Weighted cluster bounds for the t–J model on a chain with pentagons, hexagons and five sites per cell at n = 1/2

Spin-½ electrons move on an infinite one-dimensional lattice with sites A, B, C, D and E in each cell, and the operators c are projected so that no site is doubly occupied. Each cell's bonds, with the far end's cell offset in brackets, are of four types:
  α: A–C
  β: A–E, B–C
  γ: B–D, D–E
  δ: C–D(1), D–A(1)
Coordination numbers are 3 for A and C, 2 for B and E, and 4 for D.

  H = Σ_bonds [−t T_ij + J(S_i·S_j − (1/4) n_i n_j)],

with T_ij = Σ_σ (c†_iσ c_jσ + h.c.), n_i = n_i↑ + n_i↓ and S_i the spin at i. Here t = −1 and J = 0.5. There are n = 1/2 electrons per site, or 5/2 per cell, and e is the ground-state energy per site. How well do clusters of 2 to 10 sites bound e from below?

Bounds are rounded outwards (lower ones down, upper ones up). Unless stated otherwise, gaps and percentages come from the printed numbers.

Single bonds. First write H as a sum of two-site operators h.
  α, 1 per cell (1 = A, 2 = C): h = T_12 + 0.5 S_1·S_2 − 0.125 n_1 n_2. With N = 0 to 2 electrons the lowest levels are 0, −1 and −0.5.
  β, 2 per cell (1 = A, 2 = E): the same h as α.
  γ, 2 per cell (1 = B, 2 = D): the same h as α.
  δ, 2 per cell (1 = C, 2 = D): the same h as α.
The minima add, so e ≥ [−1 + 2 × (−1) + 2 × (−1) + 2 × (−1)]/5 = −1.4000.

Upper bounds come from trial states. Uncorrelated sites, filled at random, have energy −0.04375. A Fermi sea with one fixed spin direction on each site (a net spin of 0.25 per site) gives e ≤ −0.7280. Matrix-product states of bond dimension 16, 40 and 100 give e ≤ −0.7871, −0.8033 and −0.8082. A gap is the distance from a lower bound to −0.8082, relative to the energy −0.04375 + 0.8082 ≈ 0.7645 gained over the uncorrelated sites.

Anderson's clusters. Averaging a ground state over the lattice's symmetries keeps its energy and gives equivalent terms equal means. The equivalent sites are A ~ C and B ~ E. So if a cluster operator h has the same total coefficient, for each type of term, as one cell of H − μ Σ n_i, then 5e − 2.5μ = ⟨h⟩, which is at least the lowest level λ of h over all sectors of particle number and Sᶻ. Each bound has its own best μ, and a cluster's means refer to a mixture of the lowest states of h with the right density. Several clusters (I, II, …) may share h, and then their λ add. In equal sharing, each of them counts once for every symmetric copy that it has per cell. The table gives the lower bound on e when each total is shared equally, and when the shares are optimized. Sites are named by position, so B1 is site B of cell 1.
row | sites | shape | bonds | largest sector | equal weights | optimized | gap | seconds
(a) | A0 D0 E0; A0 C0 D1 | path; path | 1β 1γ; 1α 1δ | 6 | −1.1163 | −1.0993 | 38% | <0.1
(b) | A0 B0 C0 D0; B0 C0 D0 A1 | path; path | 1α 1β 1γ; 1β 1γ 1δ | 12 | −1.1454 | −1.0884 | 37% | 0.1
(c) | A0 B0 C0 D1; A0 B0 C0 D0 | star; path | 1α 1β 1δ; 1α 1β 1γ | 12 | −1.1218 | −1.0719 | 34% | 0.2
(d) | A0 B0 C0 D0 A1 | path | 1α 1β 1γ 1δ | 30 | −1.0361 | −1.0343 | 30% | <0.1
(e) | A0 B0 C0 D0 D1 | tree | 1α 1β 1γ 1δ | 30 | −1.0233 | −1.0192 | 28% | <0.1
(f) | A0 B0 C0 D0 E0 A1 | 5-ring, one dangling site | 1α 2β 2γ 1δ | 90 | −0.9928 | −0.9925 | 24% | 0.1
(g) | A0 B0 C0 D0 E0 D1 | 5-ring, one dangling site | 1α 2β 2γ 1δ | 90 | −0.9936 | −0.9708 | 21% | 0.2
(h) | A0 B0 C0 D0 E0 A1 E1 | 5-ring, two dangling sites | 1α 3β 2γ 1δ | 210 | −0.9570 | −0.9483 | 18% | 0.2
(i) | D0 A1 B1 C1 D1 E1 D2 | 5-ring, two dangling sites | 1α 2β 2γ 2δ | 210 | −0.9394 | −0.9392 | 17% | 0.1
(j) | A0 B0 C0 D0 E0 A1 D1 E1 | 5-ring, 6-ring | 1α 3β 3γ 2δ | 560 | −0.9237 | −0.8982 | 12% | 0.7
(k) | C0 D0 A1 B1 C1 D1 E1 A2 | 5-ring, three dangling sites | 1α 2β 2γ 3δ | 560 | −0.9301 | −0.9152 | 14% | 0.6
(l) | A0 B0 C0 D0 E0 A1 B1 D1 E1 | 5-ring, 6-ring, one dangling site | 1α 3β 4γ 2δ | 1680 | −0.9094 | −0.8845 | 10% | 2
(m) | C0 D0 A1 B1 C1 D1 E1 A2 D2 | 5-ring, four dangling sites | 1α 2β 2γ 4δ | 1680 | −0.9027 | −0.8897 | 11% | 0.8
(n) | A0 B0 C0 D0 E0 A1 B1 C1 D1 E1 | two 5-rings, 6-ring | 2α 4β 4γ 2δ | 4200 | −0.8949 | −0.8685 | 7.9% | 5
(o) | A0 B0 C0 D0 A1 B1 C1 D1 E1 A2 | 5-ring, 6-ring, two dangling sites | 2α 3β 3γ 3δ | 4200 | −0.8994 | −0.8671 | 7.7% | 16
With equal weights (b) and (c) each lose to some smaller cluster. Optimized, (l) with 9 sites beats every equal-weight row. At equal size, optimized (o) beats (n) despite having fewer bonds.

Number the sites as listed, from 1. Row (a) has bonds β 13, γ 23 in I and α 12, δ 23 in II. Its optimized weights, at μ = −0.69, round to
  h on I = 2 T_13 + 2 T_23 + S_1·S_3 + S_2·S_3 − 0.25 n_1 n_3 − 0.25 n_2 n_3 + 0.52 n_1 + 1.38 n_3 + 0.41 n_2.
  h on II = T_12 + 2 T_23 + 0.5 S_1·S_2 + S_2·S_3 − 0.125 n_1 n_2 − 0.25 n_2 n_3 + 0.33 n_1 + 0.53 n_2 + 0.28 n_3.
With 0, 1, 2, … electrons the lowest levels are about 0.00, −1.943, −1.942, 0.81 on I; 0.00, −1.829, −1.828, −0.04 on II. The proved minima give e ≥ [−1.9435 − 1.8294 − 0.69 × 2.5]/5 ≥ −1.0996. A separate certificate, not shown, has less rounded coefficients, and its own minima over all particle numbers give −1.0993.

Row (f) has bonds α 13, β 15 23, γ 24 45, δ 46. Its optimized weights, at μ = −0.53, round to
  h = T_13 + 2(T_15 + T_23)/2 + 2(T_24 + T_45)/2 + 2 T_46 + 0.5 S_1·S_3 + (S_1·S_5 + S_2·S_3)/2 + (S_2·S_4 + S_4·S_5)/2 + S_4·S_6 − 0.125 n_1 n_3 − 0.25(n_1 n_5 + n_2 n_3)/2 − 0.25(n_2 n_4 + n_4 n_5)/2 − 0.25 n_4 n_6 + 0.61(n_1 + n_3)/2 + 0.45 n_6 + 1.06(n_2 + n_5)/2 + 0.53 n_4.
The levels are about 0.00, −2.00, −3.26, −3.637, −3.23, −1.79, 0.17. The proved minimum gives e ≥ [−3.6373 − 0.53 × 2.5]/5 ≥ −0.9925.

Row (g) has bonds α 13, β 15 23, γ 24 45, δ 36. Its optimized weights, at μ = −0.44, round to
  h = T_13 + 0.44 T_15 + 1.56 T_23 + 1.09 T_24 + 0.91 T_45 + 2 T_36 + 0.5 S_1·S_3 + 0.92 S_1·S_5 + 0.08 S_2·S_3 + 0.35 S_2·S_4 + 0.65 S_4·S_5 + S_3·S_6 − 0.125 n_1 n_3 − 0.39 n_1 n_5 + 0.14 n_2 n_3 + 0.28 n_2 n_4 − 0.53 n_4 n_5 − 0.25 n_3 n_6 + 0.57 n_1 + 0.31 n_3 + 0.13 n_2 + 0.75 n_5 + 0.14 n_4 + 0.3 n_6.
The levels are about 0.00, −2.53, −3.50, −3.753, −3.762, −2.78, −0.48. The proved minimum gives e ≥ [−3.7621 − 0.44 × 2.5]/5 ≥ −0.9725. A separate certificate with less rounded coefficients gives −0.9708.

Row (m) has bonds α 35, β 37 45, γ 46 67, δ 16 23 59 68. In its certificate, at μ = −0.3, h is the sum over rows of the coefficient times the average of the operators.
operators | equal share | mean at equal shares (uncertified) | optimized coefficient, rounded
T_ij on δ bonds, total 2:
  T_16, T_68 | 1/2 | −0.56 | 0.89
  T_23, T_59 | 1/2 | −0.57 | 1.11
S_i·S_j on δ bonds, total 1:
  S_1·S_6, S_6·S_8 | 1/2 | −0.10 | 0.53
  S_2·S_3, S_5·S_9 | 1/2 | −0.11 | 0.47
n_i n_j on δ bonds, total −0.25:
  n_1 n_6, n_6 n_8 | 1/2 | 0.15 | 0.35
  n_2 n_3, n_5 n_9 | 1/2 | 0.20 | −0.6
n_i on A and C, total 0.6:
  n_1, n_8 | 1/2 | 0.35 | −0.41
  n_3, n_5 | 1/2 | 0.57 | 1.01
n_i on D, total 0.3:
  n_2, n_9 | 2/3 | 0.47 | 0.25
  n_6 | 1/3 | 0.57 | 0.05
The terms that leave no choice add T_35 + 2(T_37 + T_45)/2 + 2(T_46 + T_67)/2 + 0.5 S_3·S_5 − 0.125 n_3 n_5 + (S_3·S_7 + S_4·S_5)/2 − 0.25(n_3 n_7 + n_4 n_5)/2 + (S_4·S_6 + S_6·S_7)/2 − 0.25(n_4 n_6 + n_6 n_7)/2 + 0.6(n_4 + n_7)/2.
The levels are about 0.00, −1.56, −2.89, −3.38, −3.697, −3.700, −3.685, −3.30, −2.33, −0.63. The proved minimum gives e ≥ [−3.7001 − 0.3 × 2.5]/5 ≥ −0.8901. A separate certificate with less rounded coefficients gives −0.8897. Equal weights let ⟨n_3⟩ exceed ⟨n_1⟩ by 0.22, and the optimum brings both to about 0.51.

Reweighting (m) gains 0.0130, or 14% of its gap at equal weights. By the unrounded bounds of separate runs, reweighting only n_i gives 97% of that gain, only n_i n_j gives 5%, only S_i·S_j gives under 1% and only T_ij gives under 1%. Reweighting all but n_i gives 10%, all but n_i n_j gives 98%, all but S_i·S_j gives over 99% and all but T_ij gives 99%.

The gap 0.0815 of (m) splits among the terms of H by the difference of their uncertified means:
term | coefficient per site | mean in the bound | in the best trial state | part of the gap
T_ij on α bonds | 0.2 | −0.5541 | −0.5117 | 0.0085
T_ij on β bonds | 0.4 | −0.6240 | −0.6324 | −0.0034
T_ij on γ bonds | 0.4 | −0.5540 | −0.5187 | 0.0141
T_ij on δ bonds | 0.4 | −0.5569 | −0.4296 | 0.0509
S_i·S_j on γ bonds | 0.2 | −0.0500 | −0.0304 | 0.0039
S_i·S_j on δ bonds | 0.2 | −0.1203 | −0.0717 | 0.0097
n_i n_j on δ bonds | −0.05 | 0.2107 | 0.2418 | −0.0016
Five smaller terms, not listed, make up −0.0008. These approximate parts add up to 0.0813.

Result: −0.8671 ≤ e ≤ −0.8082, a gap of 7.7%. The lower bound comes from row (o), by a separate certificate that is not shown. The best mean-field energy found, −0.7280, is too high by 0.0802 to 0.1391.